Ground-state bootstrap of a loop of three Josephson junctions

Superconducting islands 1 and 2 and the ground, 0, are joined by the junctions 1–0, 1–2 (area 0.5, flux phase π) and 2–0. A junction of the default area, 1, has capacitance C and Josephson energy 0.5, in units of e²/2C. H = 4nᵀc⁻¹n + V, where c is the capacitance matrix in units of C, nⱼ = −i ∂/∂φⱼ counts Cooper pairs, with no cut-off, and
  V = −0.5 cos φ₁ − 0.5 cos φ₂ + 0.25 cos(φ₁ − φ₂).
Bound the ground energy E₀ on both sides.

Bounds, including derived ones, are rounded outwards (lower ones down, upper ones up). Gaps and growth factors come from the printed numbers, and keep two significant digits.

Here c = [1.5, −0.5; −0.5, 1.5], so the charging energy is 3n₁² + 2n₁n₂ + 3n₂². The ground state is invariant under (φ₁, φ₂) → (−φ₁, −φ₂) and (φ₁, φ₂) → (φ₂, φ₁). For an angle θ, write i[H, θ] = 2κm with [θ, m] = i, and V′ = i[m, V]. The stationarity of m sin tθ is the recursion 2κt⟨m cos tθ m⟩ = ⟨V′ sin tθ⟩ − ½κt³⟨cos tθ⟩. For instance, at t = 1:
  θ = φ₁: κ = 3, m = (3n₁ + n₂)/3, V′ = (3 sin φ₁ + sin φ₂ − sin(φ₁ − φ₂))/6
    ⟨m cos θ m⟩ = (3 − 18⟨cos φ₁⟩ − ⟨cos φ₂⟩ − 3⟨cos 2φ₁⟩ − ⟨cos(φ₁ + φ₂)⟩ + ⟨cos(φ₁ − φ₂)⟩ + ⟨cos(2φ₁ − φ₂)⟩)/72
  θ = φ₁ − φ₂: κ = 4, m = 0.5n₁ − 0.5n₂, V′ = 0.25 sin φ₁ − 0.25 sin φ₂ − 0.25 sin(φ₁ − φ₂)
    ⟨m cos θ m⟩ = (−1 + ⟨cos φ₁⟩ + ⟨cos φ₂⟩ − 16⟨cos(φ₁ − φ₂)⟩ − ⟨cos(2φ₁ − φ₂)⟩ − ⟨cos(φ₁ − 2φ₂)⟩ + ⟨cos(2φ₁ − 2φ₂)⟩)/64

For a real periodic F, H is the local energy ε = (H exp F)/exp F plus a positive form in the operators ∂ⱼ − ∂ⱼF. Take
  F = 0.14 cos φ₁ + 0.14 cos φ₂ − 0.05 cos(φ₁ − φ₂)
  ∂₁F = −0.14 sin φ₁ + 0.05 sin(φ₁ − φ₂)
  ∂₂F = −0.14 sin φ₂ − 0.05 sin(φ₁ − φ₂)
  ε = −0.0638 − 0.066 cos φ₁ − 0.066 cos φ₂ + 0.0294 cos 2φ₁ + 0.0196 cos(φ₁ + φ₂) + 0.0304 cos(φ₁ − φ₂) + 0.0294 cos 2φ₂ − 0.014 cos(2φ₁ − φ₂) − 0.014 cos(φ₁ − 2φ₂) + 0.005 cos(2φ₁ − 2φ₂)
A sum of squares proves ε ≥ −0.148, so E₀ ≥ −0.148.

At level L, an operator O combines products of up to L of V's exponentials, and of up to L − 1 with one nⱼ. Every state has ⟨O†O⟩ ≥ 0, and the ground state is stationary and has ⟨O†[H, O]⟩ ≥ 0 too. The least and greatest ⟨H⟩ that they allow bound E₀, by exactly checked semidefinite duals. The gap is from the lower bound to the best trial energy, relative to the energy gained from V, −E₀ ≈ 0.0822.

L | operators | lower, from ⟨O†O⟩ alone | lower | upper | gap | seconds
1 | 9 | −0.1436 | −0.0933 | none | 0.14 | 0.1
2 | 33 | −0.08253 | −0.0821672 | 1.2150 | 3.0×10⁻⁵ | 0.2
3 | 75 | −0.0821660 | −0.0821647471 | 1.1602 | 1.2×10⁻⁹ | 1

Trial states give E₀ ≤ −0.0762 (a product state) and E₀ ≤ −0.0821647470 (all |nⱼ| ≤ 15). The bootstrap's upper bound can't pass about 0.85, the ground energy with n shifted by (0.5, 0.5), whose commutators are the same. With constraints left out at level 2:

restriction | lower | distance from the best trial energy grows by
no exponential multiplies an nⱼ | −0.08283 | ×270
only multiples of one term's angle | −0.082178 | ×5.4
⟨O†[H, O]⟩ ≥ 0 only at level 1, stationarity kept | −0.08250 | ×140
no product of two exponentials | −0.08284 | ×280
no new operator uses φ₁ − φ₂ | −0.08240 | ×96

The constraints bound other means too. The last two columns are uncertified.

mean of | certified at level 2, with ⟨H⟩ ≤ the trial energy | an optimum of ⟨O†O⟩ ≥ 0 at level 1 | product state
cos φ₁ | [0.14762, 0.14781] | 0.25 | 0.15
cos(φ₁ − φ₂) | [−0.03087, −0.03053] | −0.025 | 0.023
n₁² | [0.01248, 0.01251] | 0.018 | 0.012
n₁n₂ | [−0.000878, −0.000859] | −0.00061 | 0 within 10⁻⁴

O = −sin φ₁ + sin φ₂ − 0.3 sin(φ₁ − φ₂) has zero mean, ⟨O[H, O]⟩ ≤ 3.388 and ⟨O²⟩ ≥ 1.179, so E₁ − E₀ ≤ 2.874 (diagonalization gives 2.849). With a flux phase of 0 on junction 1–2 instead, level 2 and a trial state put E₀ in [−0.09866, −0.09865], lower by at least 0.0164. With a flux phase of π/2 on junction 1–2 instead, level 2 and a trial state put E₀ in [−0.09045, −0.09044], lower by at least 0.00827. Second-order perturbation theory gives −0.09115, which is provably too low.